Classical spins with off-diagonal, Dzyaloshinskii–Moriya and compass terms on the checkerboard lattice, with J₁, Γ₁, D₁, J₂ and K₂

The infinite checkerboard lattice consists of the integer points (x, y) with x + y odd, with metric R² = x² + y². Only symmetries that also keep the grid of points with x and y both even count. Each site has a classical unit vector S in three dimensions, and each pair of class 1 has the energy J₁ S·S′ − Γ₁ n_αn_β(S_αS′_β + S_βS′_α) + D₁ n·(S×S′) and each pair of class 2 has the energy J₂ S·S′ + K₂(n·S)(n·S′). For the separation (x, y) from S to S′, n is the shortest integer vector along (x, y, 0), and α, β are the axes on which n is not zero.

class | R² | example | pairs per site
1 | 2 | (1,0) to (0,1) | 2
2 | 4 | (−1,0) to (1,0) | 1

Bound the ground-state energy per site, E₀, for (J₁, Γ₁, D₁, J₂, K₂) = (−4, −5, −5, 3, 3), (−2, −4, −6, 3, −2), (1, −3, −4, −3, 1) and (5, 1, −1, 1, −2).

Decimal bounds, including those on singular values, are rounded outwards (lower ones down, upper ones up). Gaps come from the printed bounds.

The Luttinger–Tisza method relaxes |S| = 1 on every site to ⟨|S|²⟩ = 1 on average. The energy is then a quadratic form in Fourier modes, so E₀ ≥ min λ(k), where λ is the lowest eigenvalue of Λ = ½ Σ M e^(ik·r), summed over the separations r from one sublattice to another, with M the matrix of a bond S·MS′. Here k·r = ux + vy, and the sublattices are those of (0,1) and (1,0). The nonzero upper entries are
Λ(1x,1x) = Λ(1z,1z) = J₂ cos 2v
Λ(1x,2x) = Λ(1y,2y) = Λ(1z,2z) = 2J₁ cos u cos v
Λ(1x,2y) = Λ(1y,2x) = 2Γ₁ sin u sin v
Λ(1x,2z) = −2D₁ i cos u sin v
Λ(1y,1y) = J₂ cos 2v + K₂ cos 2v
Λ(1y,2z) = 2D₁ i sin u cos v
Λ(1z,2x) = 2D₁ i cos u sin v
Λ(1z,2y) = −2D₁ i sin u cos v
Λ(2x,2x) = J₂ cos 2u + K₂ cos 2u
Λ(2y,2y) = Λ(2z,2z) = J₂ cos 2u

Symmetric points of the zone, with some exact eigenvalues, are:
k₁ = (0°, 0°): J₂ − 2J₁, 2J₁ + J₂, and four more
k₂ = (90°, 0°): −J₂ − K₂, J₂, and four more
k₃ = (90°, 90°): −2Γ₁ − J₂ − K₂, −2Γ₁ − J₂, −J₂ (×2), 2Γ₁ − J₂ − K₂, 2Γ₁ − J₂

For (−4, −5, −5, 3, 3), the largest singular value of M is at most 12.105 in class 1 and 6 in class 2, so term by term E₀ ≥ −2·12.105 − 6 ≥ −30.21.
In floating point, λ = −5, −10.4403, −16 at the symmetric points. The least found is −16, at k₃. A grid of N steps along each reciprocal period misses at most B(2π/N)²/8, where B sums bounds on Λ's second derivatives in those phases. With B = 26, the grids N = 8, 64, 8192 (refined only where needed, in interval arithmetic) each have the least λ = −16, and so prove E₀ ≥ −18.1, −16.032, −16.0001.
Coplanar spins with periods (2,2), (2,−2), pointing along [−1,0,0] at (1,0); [0,−1,0] at (0,1); [1,0,0] at (3,0); [0,1,0] at (2,1), have energies per site, coupling by coupling, of (0, −10, 0, −3, −3) and E = −16. So −16.0001 ≤ E₀ ≤ −16. Relative to the size of the upper bound, the gaps were 89% (terms) and 0.00063% (Luttinger–Tisza, all from the grid and rounding).

For (−2, −4, −6, 3, −2), the largest singular value of M is at most 11.381 in class 1 and 3 in class 2, so term by term E₀ ≥ −2·11.381 − 3 ≥ −25.77.
Here λ = −2.1231, −13.1655, −11 at the symmetric points. The least found is −13.2709, at k = (79.7°, 0°). With B = 20, the grids N = 8, 64, 8192 have the least λ = −13.1655, −13.2690, −13.27088, and so prove E₀ ≥ −14.8, −13.294, −13.2709, in 0.1 s. The eigenvector there would need |S|² = (0.83, 1.17) on the sublattices.
Noncoplanar spins, optimized in the 8-site cell with periods (4,0), (0,4) (directions not listed), have energies (0, 0, −11.83715, −0.49256, −0.83581) and E ≤ −13.1655. So −13.2709 ≤ E₀ ≤ −13.1655. The gaps were 96% (terms) and 0.80% (Luttinger–Tisza).

For (1, −3, −4, −3, 1), the largest singular value of M is at most 7.179 in class 1 and 3 in class 2, so term by term E₀ ≥ −2·7.179 − 3 ≥ −17.36.
Here λ = −5, −8.5440, −4 at the symmetric points. The least found is −8.7450, at k = (64.4°, 0°). With B = 15, the grids N = 8, 64, 8192 have the least λ = −8.7393, −8.7450, −8.7450, and so prove E₀ ≥ −9.9, −8.764, −8.7451, in 0.2 s. The eigenvector there would need |S|² = (1.27, 0.73) on the sublattices.
Noncoplanar spins, optimized in the 32-site cell with periods (2,2), (16,−16) (directions not listed), have energies (−1.3793, −1.0118, −5.1906, −1.1409, 0.0977) and E ≤ −8.6249. So −8.7451 ≤ E₀ ≤ −8.6249. The gaps were 101% (terms) and 1.4% (Luttinger–Tisza).

For (5, 1, −1, 1, −2), the largest singular value of M is at most 6.179 in class 1 and 1 in class 2, so term by term E₀ ≥ −2·6.179 − 1 ≥ −13.36.
Here λ = −10.0499, −3, −3 at the symmetric points. The least found is −10.0499, at k₁. With B = 9, the grids N = 8, 64, 8192 each have the least λ = −10.04988, and so prove E₀ ≥ −10.75, −10.061, −10.0499.
Coplanar spins with periods (2,0), (0,2), pointing along [1483,−1342,0] at (1,0); [−1342,1483,0] at (0,1), have energies (−9.95030, 0, 0, 1, −1.09957) and E ≤ −10.0498. So −10.0499 ≤ E₀ ≤ −10.0498. The gaps were 33% (terms) and 0.0010% (Luttinger–Tisza, all from the grid and rounding).